Boundary terms in a cluster bound for the Hubbard model on the zigzag ladder at n = 1

Spin-½ electrons move on an infinite one-dimensional lattice. The bonds are of two types:
  α (first neighbours): j–(j+1)
  β (second neighbours): j–(j+2)
Each site has four bonds.

  H = −Σ_bonds t T_ij + Σ_sites U d_i,

with T_ij = Σ_σ (c†_iσ c_jσ + h.c.), n_i = n_i↑ + n_i↓ and d_i = n_i↑ n_i↓. Here t = 1 and U = 5. There is n = 1 electron per site, and e is the ground-state energy per site.

Take 6 consecutive sites, numbered 1 to 6. Which equalities between the means of equivalent operators raise its lower bound on e most, starting from equal weights?

Bounds are rounded outwards (lower ones down, upper ones up). Gaps and percentages come from the printed numbers.

Averaging a ground state over the lattice's symmetries keeps its energy and gives equivalent terms equal means. So if a cluster operator h has the same total coefficient, for each type of term, as one cell of H − μ Σ n_i, then e − μ = ⟨h⟩, which is at least the lowest level λ of h over all sectors of particle number and Sᶻ. Each bound has its own best μ, and a cluster's means refer to a mixture of the lowest states of h with the right density. The cluster has the bonds α 12 23 34 45 56, β 13 24 35 46. Equal weights give
  h = −0.2(T_12 + T_23 + T_34 + T_45 + T_56) − 0.25(T_13 + T_24 + T_35 + T_46) + (5/6)(d_1 + d_2 + d_3 + d_4 + d_5 + d_6) − μ[(1/6)(n_1 + n_2 + n_3 + n_4 + n_5 + n_6)],
and e ≥ −0.9351 at μ ≈ 3.33. The largest sector has 400 states. Some of the means that should agree are (uncertified)
  d_1 0.081, d_2 0.149, d_3 0.127;
  T_12 0.777, T_23 0.123, T_34 0.217;
  T_13 1.153, T_24 1.102;
  n_1 0.933, n_2 1.071, n_3 0.996.

Upper bounds come from trial states. Uncorrelated sites, filled at random so as to minimize just the on-site terms, have energy 0. A Hartree–Fock state in a quadrupled cell (local spins up to 0.39, hardly any net spin) gives e ≤ −0.5528. Matrix-product states of bond dimension 16, 40 and 100 give e ≤ −0.6212, −0.6472 and −0.6560. A gap is the distance from a lower bound to −0.6560, relative to the energy 0.6560 gained over the uncorrelated sites.

If operators F and G are equivalent in the lattice, a multiple of F − G may be added to h, and the best one forces ⟨F⟩ = ⟨G⟩. Below, operators are averaged over the permutations generated by (1 6)(2 5)(3 4). We write S_i for the spin at i, X_ij = Σ_σ (c†_iσ c_jσ + h.c.) n_i,−σ, Y_ij = Σ_σ (c†_iσ c_jσ + h.c.)(n_i,−σ − n_j,−σ)² and S_ij = ½ c†_i σ c_j + h.c. (σ being the Pauli matrices). For the five types of operator whose means disagree most, among simple ones on up to three orbitals, imposing just the most violated relation gives
  n_3 T_12 − n_1 T_23, with mean 0.796: e ≥ −0.8934;
  n_2 T_56 − n_1 T_45, with mean 0.730: e ≥ −0.8908;
  T_12 − T_23, with mean 0.654: e ≥ −0.8910;
  T_14 − T_25, with mean 0.594: e ≥ −0.8958;
  n_3 T_56 − n_1 T_34, with mean 0.565: e ≥ −0.9134.
Each step below makes such trials and keeps the best, reoptimizing all coefficients.
step | F | G | ⟨F⟩, ⟨G⟩ before | both after | lower bound | its rise as a share of the starting gap
1 | n_2 T_56 | n_1 T_45 | 0.834, 0.104 | 0.485 | −0.8908 | 16%
2 | T_14 | T_25 | −0.209, −0.461 | −0.257 | −0.8835 | 2.6%
3 | Y_12 | Y_34 | 0.359, 0.125 | 0.282 | −0.8732 | 3.7%
4 | n_2 T_13 | n_3 T_24 | 1.165, 0.831 | 0.993 | −0.8665 | 2.4%
5 | n_3 S_1·S_4 | n_3 S_2·S_5 | 0.023, −0.102 | 0.005 | −0.8583 | 2.9%
6 | n_1 d_3 | n_3 d_1 | 0.088, 0.036 | 0.077 | −0.8431 | 5.4%
7 | n_1 | n_3 | 1.051, 0.955 | 1.003 | −0.8339 | 3.3%
8 | S_3·S_45 | S_3·S_12 | −0.025, −0.096 | −0.052 | −0.8283 | 2.0%
9 | X_31 | X_13 | 0.559, 0.468 | 0.523 | −0.8209 | 2.7%

At step 6 the largest mismatch, 0.077 between S_3·S_45 and S_3·S_12, would have gained 0.0061, against 0.0152 for the one kept. Steps 1, 2, 3, 4, 5, 6, 8 and 9 bring in operators that h did not contain. Rounded to three decimals, the final certificate, at μ = 2.801, adds to h
  −0.016(n_2 T_56 − n_1 T_45) + 0.082(T_14 − T_25) + 0.166(Y_12 − Y_34) + 0.036(n_2 T_13 − n_3 T_24) + 0.126(n_3 S_1·S_4 − n_3 S_2·S_5) + 0.926(n_1 d_3 − n_3 d_1) + 0.421(n_1 − n_3) + 0.193(S_3·S_45 − S_3·S_12) + 0.159(X_31 − X_13).
With 0, 1, 2, … electrons the lowest levels are about 0.00, −1.27, −2.55, −3.02, −3.39, −3.596, −3.622, −3.596, −3.47, −3.07, −2.51, −1.56, −0.60. The proved minimum gives e ≥ −3.6223 + 2.801 = −0.8213. A separate certificate, not shown, has less rounded coefficients, and its own minimum over all particle numbers gives −0.8209.

Optimizing the weights of H's terms imposes 7 relations and gives −0.8315. Whole families, with P_ij = c†_i↑ c†_i↓ c_j↓ c_j↑ + h.c. and R_kij = c†_k↑ c†_k↓ (c_i↓ c_j↑ + c_j↓ c_i↑) + h.c., add to that:
family | more relations | lower bound | share of that gap closed
+ S_k·S_ij | 14 | −0.7985 | 19%
+ X_ij | 10 | −0.8091 | 13%
+ d_k T_ij | 14 | −0.8136 | 10%
+ n_k T_ij | 14 | −0.8159 | 8.9%
+ R_kij | 14 | −0.8159 | 8.9%
+ n_k S_i·S_j | 14 | −0.8182 | 7.6%
+ T_ij | 1 | −0.8195 | 6.8%
+ n_i d_j | 10 | −0.8207 | 6.2%
+ n_k n_i n_j | 4 | −0.8212 | 5.9%
+ n_i n_j | 4 | −0.8215 | 5.7%
+ Y_ij | 4 | −0.8217 | 5.6%
+ d_k S_i·S_j | 14 | −0.8224 | 5.2%
+ S_i·S_j | 4 | −0.8245 | 4.0%
+ P_ij | 4 | −0.8311 | 0.2%
+ d_i d_j | 4 | −0.8311 | 0.2%
+ the families on up to two orbitals together | 41 | −0.7859 | 26%
+ the families on up to three orbitals together | 129 | −0.7713 | 34%
The first eight families' largest mismatches at the optimized weights are S_2·S_45 0.176 against S_1·S_34 0.088; X_36 −0.092 against X_25 −0.219; d_3 T_14 −0.089 against d_3 T_25 −0.121; n_2 T_14 −0.353 against n_3 T_25 −0.616; R_356 −0.041 against R_245 −0.098; n_2 S_1·S_4 −0.013 against n_3 S_2·S_5 −0.087; T_14 −0.270 against T_25 −0.533; n_3 d_2 0.108 against n_1 d_2 0.092.
The last row took 14 s from a warm start, and the nine chosen relations reach 70% of its gain over their starting point.

The gap 0.1153 of the best bound splits among the terms of H by the difference of their uncertified means:
term | coefficient per site | mean in the bound | in the best trial state | part of the gap
d_i | 5 | 0.1240 | 0.1157 | −0.042
T_ij on α bonds | −1 | 0.4511 | 0.4773 | −0.026
T_ij on β bonds | −1 | 0.9399 | 0.7571 | 0.183

Result: −0.7713 ≤ e ≤ −0.6560, a gap of 18%. The lower bound comes from adding the families on up to three orbitals together, by a separate certificate that is not shown. The best mean-field energy found, −0.5528, is too high by 0.1032 to 0.2185.